Positive kernels for the spin-½ chain with Heisenberg couplings (3/4)^(r − 1)

Each site n ∈ ℤ has a spin Sₙ of length ½ (ħ = 1), and

H = Σₙ Σᵣ J(r) Sₙ·Sₙ₊ᵣ,

with J(r) = (3/4)^(r − 1) for every r ≥ 1. Bound the ground-state energy per site, e, with no cut-off on the range.

Bounds are rounded outwards (lower ones down, upper ones up), and each term of a lower bound, such as the self-energy, is rounded down. Gaps and percentages come from the printed numbers.

For a block of ℓ adjacent spins with total spin T, let Q(ℓ) = T² ≥ 0. Summed over positions, it holds each pair at distance r < ℓ with weight 2(ℓ − r), and each Sₙ² with weight ℓ. Since J = 1, 3/4, 9/16, 27/64, 81/256, 243/1024, … is convex, the numbers a(ℓ) = [J(ℓ − 1) − 2J(ℓ) + J(ℓ + 1)]/2 are positive: a(4) = 9/512, a(5) = 27/2048, a(6) = 81/8192, a(7) ≈ 0.00742, …. Per site, the sum of a(ℓ)Q(ℓ) over ℓ ≥ 4 is ½G(0) Sₙ² + Σᵣ G(r) Sₙ·Sₙ₊ᵣ, where G equals J for r ≥ 3 and continues inwards along a straight line, G(2) = 45/64, G(1) = 27/32 and G(0) = 63/64. G is called a positive kernel because this operator is nonnegative. Odd blocks have half-integer spin and Q ≥ 3/4, so it is even at least (3/4)[a(5) + a(7) + …] ≥ 0.0226.

Taking that operator out of H leaves J − G = 5/32 at r = 1 and 3/64 at r = 2, and the self-energy −(63/128) Sₙ² = −189/512. Apart from that constant, this is the sum of the translates of

K = (5/64) (S₁·S₂ + S₂·S₃) + (3/64) S₁·S₃,

and so at least K's lowest level per site. The sectors of K begin at −17/256 ≈ −0.06641 for total spin ½ (2 multiplets) and 13/256 ≈ 0.051 for 3/2 (1). So e ≥ −0.0665 − 0.3692 + 0.0226 = −0.4131.

A matrix-product state of bond dimension 24, with blocks of over 49 spins bounded piecewise by Cauchy–Schwarz, gives e ≤ −0.3761. It has ⟨Q(4)⟩ = 0.74, ⟨Q(5)⟩ = 0.76, ⟨Q(6)⟩ = 0.75, ⟨Q(7)⟩ = 0.77 and ⟨Q(12)⟩ = 0.77. Its Σ a(ℓ)[⟨Q(ℓ)⟩ − min Q(ℓ)] over 4 ≤ ℓ ≤ 49 is 0.031, which is 84% of the gap from −0.3761 down to −0.4131.

Using only blocks with ℓ ≥ 6 gives G(0), …, G(4) ≈ 0.7119, 0.6328, 0.5537, 0.4746, 0.3955, so J − G ≈ 0.3672, 0.1963, 0.0879, 0.0264. Sharing each remaining term unevenly among its copies on five spins gives

K = 0.08 S₁·S₂ + 0.1036 S₂·S₃ + 0.1036 S₃·S₄ + 0.08 S₄·S₅ + 0.06 S₁·S₃ + 0.0763 S₂·S₄ + 0.06 S₃·S₅ + 0.04395 S₁·S₄ + 0.04395 S₂·S₅ + 0.0264 S₁·S₅.

The sectors of K begin at −0.1462 for total spin ½, −0.047 for 3/2 and 0.16945 for 5/2. So e ≥ −0.1462 − 0.2670 (self-energy) + 0.0127 (odd blocks) − 0.0001 (rounding of the couplings) = −0.4006.

Below, couplings that fit in a cluster are bounded by minimizing over density matrices with equal left and right marginals. The longer ones are each set to their least value, −0.75 J(r), or absorbed in a kernel that equals J at those distances. It is the straight line, or an optimized one that may hold any squares of weighted sums of 25 adjacent spins and reweight the odd blocks. A gap is the distance to −0.3761 as a fraction of |e| ≈ 0.3761.

spins | ΣJ beyond the cluster | bond by bond | gap | straight line | gap | optimized | gap | its time
3 | 2.3 | −2.25001 | 498% | −0.413 | 9.8% | −0.406 | 8.0% | 0.1 s
4 | 1.7 | −1.860 | 395% | −0.413 | 9.8% | −0.406 | 8.0% | 0.1 s
5 | 1.3 | −1.421 | 278% | −0.4003 | 6.4% | −0.395 | 5.0% | 0.1 s
6 | 0.95 | −1.214 | 223% | −0.4003 | 6.4% | −0.395 | 5.0% | 0.2 s
7 | 0.71 | −0.949 | 152% | −0.392 | 4.2% | −0.388 | 3.2% | 0.5 s
8 | 0.53 | −0.850 | 126% | −0.392 | 4.2% | −0.388 | 3.2% | 0.3 s
9 | 0.40 | −0.692 | 84% | −0.3859 | 2.6% | −0.3833 | 1.9% | 0.7 s
10 | 0.30 | −0.644 | 71% | −0.3859 | 2.6% | −0.3833 | 1.9% | 5 s

Altogether −0.3833 ≤ e ≤ −0.3761. The lower bound comes from the table's optimized entry for nine spins, by a separate certificate that is not printed. On ten spins the optimized kernel leaves a gap of 0.0072, 37 times smaller than the 0.2679 from bounding far bonds one by one. The kernels there, and the uncertified means of Sₙ·Sₙ₊ᵣ, are:

r | J | straight-line G | optimized G | mean with the optimized G | in the trial state
0 | – | 0.263 | 0.306 | – | –
1 | 1.0 | 0.244 | 0.299 | −0.439 | −0.404
2 | 0.75 | 0.225 | 0.286 | 0.138 | 0.061
3 | 0.56 | 0.206 | 0.266 | −0.117 | −0.044
4 | 0.42 | 0.188 | 0.241 | 0.088 | 0.024
5 | 0.32 | 0.169 | 0.212 | −0.092 | −0.018
6 | 0.24 | 0.150 | 0.183 | 0.088 | 0.012
7 | 0.18 | 0.131 | 0.153 | −0.117 | −0.010
8 | 0.13 | 0.113 | 0.124 | 0.138 | 0.007
9 | 0.10 | 0.094 | 0.098 | −0.439 | −0.006